Moment hierarchy for the spin-1 Heisenberg model on a four-coordinated cubic net

Spins 1 sit on an infinite four-coordinated cubic net. Its 3D cell has twelve sites (A1 to A12), and A4(−1,0,0) is A4 shifted by (−1,0,0) cells. Each cell's 24 bonds are equivalent, with J = 1: A1–A2, A1–A3, A1–A4(−1,0,0), A1–A9(0,1,0), A2–A8, A2–A9, A2–A12, A3–A4, A3–A5, A3–A8, A4–A6, A4–A11(0,0,−1), A5–A6, A5–A7(0,1,0), A5–A8(1,1,1), A6–A7, A6–A11, A7–A10, A7–A12(1,0,0), A8–A12(0,0,−1), A9–A10, A9–A11(−1,−1,−1), A10–A11, A10–A12.
H = Σ J Sᵢ·Sⱼ counts each bond once, with ħ = 1. Bound the ground-state energy per site, e.

Bounds and proved ranges are rounded outwards (lower ends down, upper ends up), and a tiny safety margin can shift even round values. Gaps and percentages come from the printed numbers.

Let c be the mean of ⟨S·S⟩ over the bonds. Then e = 2c. Squares give a first bound. Their four-spin terms cancel by S×S = iS, and an unbonded pair is given its extreme S·S.
Let S be A1's spin, and L the sum over A2, A3, A4(−1,0,0), A9(0,1,0). For U = −5S − L + iS×L and V = 5 + S·L,
  0 ≤ U†·U + V² = 75 + 27S·L + 3L².
On average S·L = 4c and L² ≤ 20, so 108c ≥ −135.
Multiplying by 1/54 gives e ≥ −2.5000.

Any state bounds e from above. These repeat a unit along the given cell vectors, perhaps with commuting or disjoint gates on top, so that interval arithmetic can evaluate them on the infinite lattice.
optimized unit | repeated by | e ≤
24 unentangled spins | (1,1,0) (1,0,1) (0,1,1) | −2 + 10⁻⁶
24 spins with 48 commuting gates exp(−iθSᶻSᶻ), one a bond, in local axes | (1,1,0) (1,0,1) (0,1,1) | −2.2649
one 10-site, one 8-site and one 6-site cluster | (1,1,0) (1,0,1) (0,1,1) | −2.1666
one 10-site, one 8-site and one 6-site cluster joined by seven 3-site gates | (1,1,0) (1,0,1) (0,1,1) | −2.2656

The matrix ⟨P†Q⟩ over any list of operators is positive semidefinite in every state. A ground state averaged over symmetries keeps its energy, so entries can be equated under translations and 48 point operations, and many vanish or coincide by spin symmetries and time reversal. Optimizing over the remaining entries, or moments, is a semidefinite program, whose dual certificate is verified in interval arithmetic. The list is centred on A1, with 1 included, and reach is the sum of an operator's sites' distances from the centre, in bonds. For example, with A1, A2, A3 as sites 0 to 2, the matrix's real part, summed over components, includes
P \ Q | S₀ | S₁ | S₂ | iS₀×S₁ | iS₀×S₂
S₀ | 2 | c | c | −c | −c
S₁ | c | 2 | ⟨S₁·S₂⟩ | c | 0
S₂ | c | ⟨S₁·S₂⟩ | 2 | 0 | c
iS₀×S₁ | −c | c | 0 | 4 − c − ⟨(S₀·S₁)²⟩ | 2⟨S₁·S₂⟩ − Re⟨(S₀·S₁)(S₀·S₂)⟩
iS₀×S₂ | −c | 0 | c | 2⟨S₁·S₂⟩ − Re⟨(S₀·S₁)(S₀·S₂)⟩ | 4 − c − ⟨(S₀·S₂)²⟩

rung | operators added (how many) | moments | e ≥ | relative gap to −2.2656 | seconds
1 | Sᵢ to reach 1 (5) | 4 | −4.0001 | 77% | <0.1
2 | Sᵢ to reach 4 (78) | 98 | −4.0001 | 77% | <0.1
3 | Sᵢ·Sⱼ on bonds to reach 5 (44) | 184 | −4.0001 | 77% | 0.1
4 | Sᵢ×Sⱼ on bonds to reach 5 (44) | 347 | −2.3994 | 5.9% | 0.4
5 | rank-2 SᵢSⱼ on bonds to reach 5 (44) | 347 | −2.3994 | 5.9% | 0.4
6 | products of spins two steps apart to reach 2 (48) | 667 | −2.3623 | 4.3% | 0.6
7 | three-spin products to reach 4 (80) | 1353 | −2.3477 | 3.6% | 3
8 | Sᵢ to reach 6 (243); Sᵢ·Sⱼ on bonds to reach 9 (208); Sᵢ×Sⱼ on bonds to reach 7 (104); rank-2 SᵢSⱼ on bonds to reach 7 (104); three-spin products to reach 5 (128) | 4438 | −2.3377 | 3.2% | 59
Rank 2 is the symmetric traceless part of the tensor product, and pairs two steps apart get all three products. Three-spin products live on connected triples, as Sᵢ(Sⱼ·Sₖ) and Sᵢ·(Sⱼ×Sₖ). The levels of a four-arm star require 4c ≥ −5, but rungs 1, 2 and 3 have −8.000, −8.000 and −8.000. Rung 4 has −4.799.

Starting from rung 7's −2.3477, each group of operators is either dropped or extended by one shell, and the extensions' gains were used to choose rung 8:
operators | e ≥ if dropped | next reach (how many) | moments | e ≥ if extended
Sᵢ | −2.4163 | 5 (146) | 1860 | −2.3432
Sᵢ·Sⱼ on bonds | −2.3557 | 7 (104) | 1597 | −2.3476
Sᵢ×Sⱼ on bonds | −2.3992 | 7 (104) | 1841 | −2.3415
rank-2 SᵢSⱼ on bonds | −2.3477 | 7 (104) | 2085 | −2.3477
products of spins two steps apart | −2.3571 | 4 (174) | 2196 | −2.3461
three-spin products | −2.3623 | 5 (128) | 2064 | −2.3461
Dropping Sᵢ costs most, 0.0686 or 84% of that rung's gap. Of the extensions that were run, that of Sᵢ×Sⱼ on bonds gains most, 0.0062 or 7.6% of that rung's gap.

Rung 8 raises the −2.5000 worked out above to −2.3377, with a separate certificate that isn't printed. So −2.3377 ≤ e ≤ −2.2656, which is 0.2656 to 0.3377 below the unentangled state's −2. Quantum Monte Carlo on 768 sites at temperature 1/20 gives an uncertified −2.3118 ± 0.0004, 36% of the way from the lower bound to the upper. Minimizing and maximizing a mean under rung 7 and e ≤ −2.2656 bounds it too.
symmetry-averaged mean | rung 8, uncertified | proved range
S·S on A1–A8 (2 steps) | 0.909 | 0.729 to 0.992
S·S on A1–A5 (2 steps) | 0.859 | 0.615 to 0.981
S·S on A1–A6 (3 steps) | −0.842 | −1.038 to −0.531
S·S on A1–A7(−1,0,0) (3 steps) | −0.841 | −1.162 to −0.422
S·S on A1–A7(−1,0,−1) (4 steps) | 0.824 | ≥ 0.355

At other values of the spin S, rung 7 and a state with commuting gates, its repeating unit and angles chosen afresh for each row, give these bounds, beside the rung's uncertified means, all divided by S²:
S | e/S² ≥ | e/S² ≤ | relative gap | c | S·S on A1–A8
1/2 | −2.7476 | −2.5578 | 7.4% | −1.37 | 0.84
3/2 | −2.2248 | −2.1734 | 2.4% | −1.11 | 0.94
2 | −2.1659 | −2.1288 | 1.7% | −1.08 | 0.96
5/2 | −2.1314 | −2.1024 | 1.4% | −1.07 | 0.97
3 | −2.1088 | −2.0850 | 1.1% | −1.05 | 0.97